Closed-form bounds for a C₂₀H₁₂ hydrocarbon with one square and four hexagons in the Hubbard model

The molecule is C₂₀H₁₂, with the SMILES C1=Cc2cc3cc4cc5ccccc5cc4cc3cc21. Its 20 carbons, numbered in that order, have one π orbital each, and the 24 bonds are 1–2–…–20, 1–20, 3–20, 5–18, 7–16 and 9–14. The Hamiltonian is H = −t Σ hᵢⱼ + U Σ nᵢ↑nᵢ↓, where hᵢⱼ = Σσ (c†ᵢσ cⱼσ + h.c.) hops along a bond. Here t = 1 and U = 1, so energies are in units of t.

We bracket E₀, the lowest energy of this finite lattice model with 20 π electrons, from the bond graph and its spectrum. Working figures are rounded, while bounds come from interval arithmetic.

Bounds are rounded outwards (lower ones down, upper ones up), and working figures to the nearest. Gaps and percentages come from the printed bounds.

The graph is bipartite, with the 10 atoms 1, 3, 5, 7, 9, 11, 13, 15, 17 and 19 on one sublattice and 10 on the other, so by Lieb's theorem the ground state has spin 0. Its adjacency matrix A has no zero eigenvalues, and the eigenvalues are ±x, where y = x² solves y¹⁰ − 24y⁹ + 238y⁸ − … + 16 = 0. So x = 2.5110, 2.3281, 2, 1.5596, 1.4744, 1.2217, 1.1048, 0.8304, 0.3760 and 0.3530. Dropping the repulsion gives E₀ ≥ −2Σx ≥ −27.519.

Langer and Mattis's bound splits H − 5 by spin, into two copies of Tσ + 0.25Σsᵢ(nᵢσ − ½), where Tσ is one spin's hopping and sᵢ = 2nᵢ,−σ − 1 = ±1 is conserved. With s the diagonal matrix of those signs, each is at least −½tr√(A² + 0.0625 − 0.25(As + sA)). Changing sign on one sublattice reverses only the last term, so by concavity it can be dropped:
E₀ ≥ 5 − tr√(A² + 0.0625) ≈ 5 − 2(2.5234 + 2.3415 + 2.0156 + 1.5795 + 1.4954 + 1.2470 + 1.1327 + 0.8672 + 0.4515 + 0.4326) = −23.1728, and the certified bound is E₀ ≥ −23.173.

Counting closed walks avoids the eigenvalues. From tr A² = 48, Jensen's inequality gives E₀ ≥ 5 − 20√(12/5 + 0.0625) ≥ −26.385. The graph has 24 bonds, 36 two-bond paths, 52 three-bond paths, eight three-armed stars, one 4-cycle, two tailed 4-cycles and four 6-cycles, so tr A⁴ = 2×24 + 4×36 + 8×1 = 200 and tr A⁶ = 2×24 + 12×36 + 6×52 + 12×8 + 48×1 + 12×2 + 12×4 = 1008. The Gauss rule with these moments of y = x² has nodes at the roots of 53y² − 330y + 262, 0.93406 and 5.29235, with weights 13.27288 and 6.72712. It can only overestimate √(y + 0.0625), whose fourth derivative is negative, so E₀ ≥ −23.817, which recovers 80% of the 3.212 that Jensen lost.

From above, the free determinant has double occupancy 1/4 on each atom, so E₀ ≤ 5 − 2Σx ≤ −22.518.

The free determinant Φ can also be mixed with Σ(nᵢ↑ − ½)(nᵢ↓ − ½)Φ. Φ's bond orders pᵢⱼ = (sign A)ᵢⱼ are 0.802 (1–2), 0.336 (1–20), 0.769 (3–4), 0.404 (3–20), 0.474 (4–5), 0.663 (5–6), 0.472 (5–18), 0.550 (6–7), 0.605 (7–8), 0.469 (7–16), 0.602 (8–9), 0.538 (9–10), 0.484 (9–14), 0.735 (10–11) and 0.587 (11–12) up to symmetry. Before rounding, they have Σp⁴ = 3.523 over all pairs and Σp³ = 5.201 over bonds. By Wick's theorem the new state has norm² v = (20 + 2×3.523)/16 = 1.690, and lies (27.518 + 2×5.201)/(4v) = 5.609 above Φ. This two-state mixture has about −22.518 + 2.8045 − √(2.8045² + v), and gives E₀ ≤ −22.804.

With the two-state mixture, −23.173 ≤ E₀ ≤ −22.804, a gap of 1.6% of that state's binding energy from separate atoms. Redoing the closed-form constructions at other U gives:

U | E₀ ≥ | ≤ free determinant | ≤ two-state mixture | gap to the best of these
0.25 | −26.312 | −26.268 | −26.286 | 0.099%
0.5 | −25.189 | −25.018 | −25.092 | 0.39%
2 | −19.875 | −17.518 | −18.538 | 7.2%
3 | −17.287 | −12.518 | −14.517 | 19%
4 | −15.209 | −7.518 | −10.622 | 43%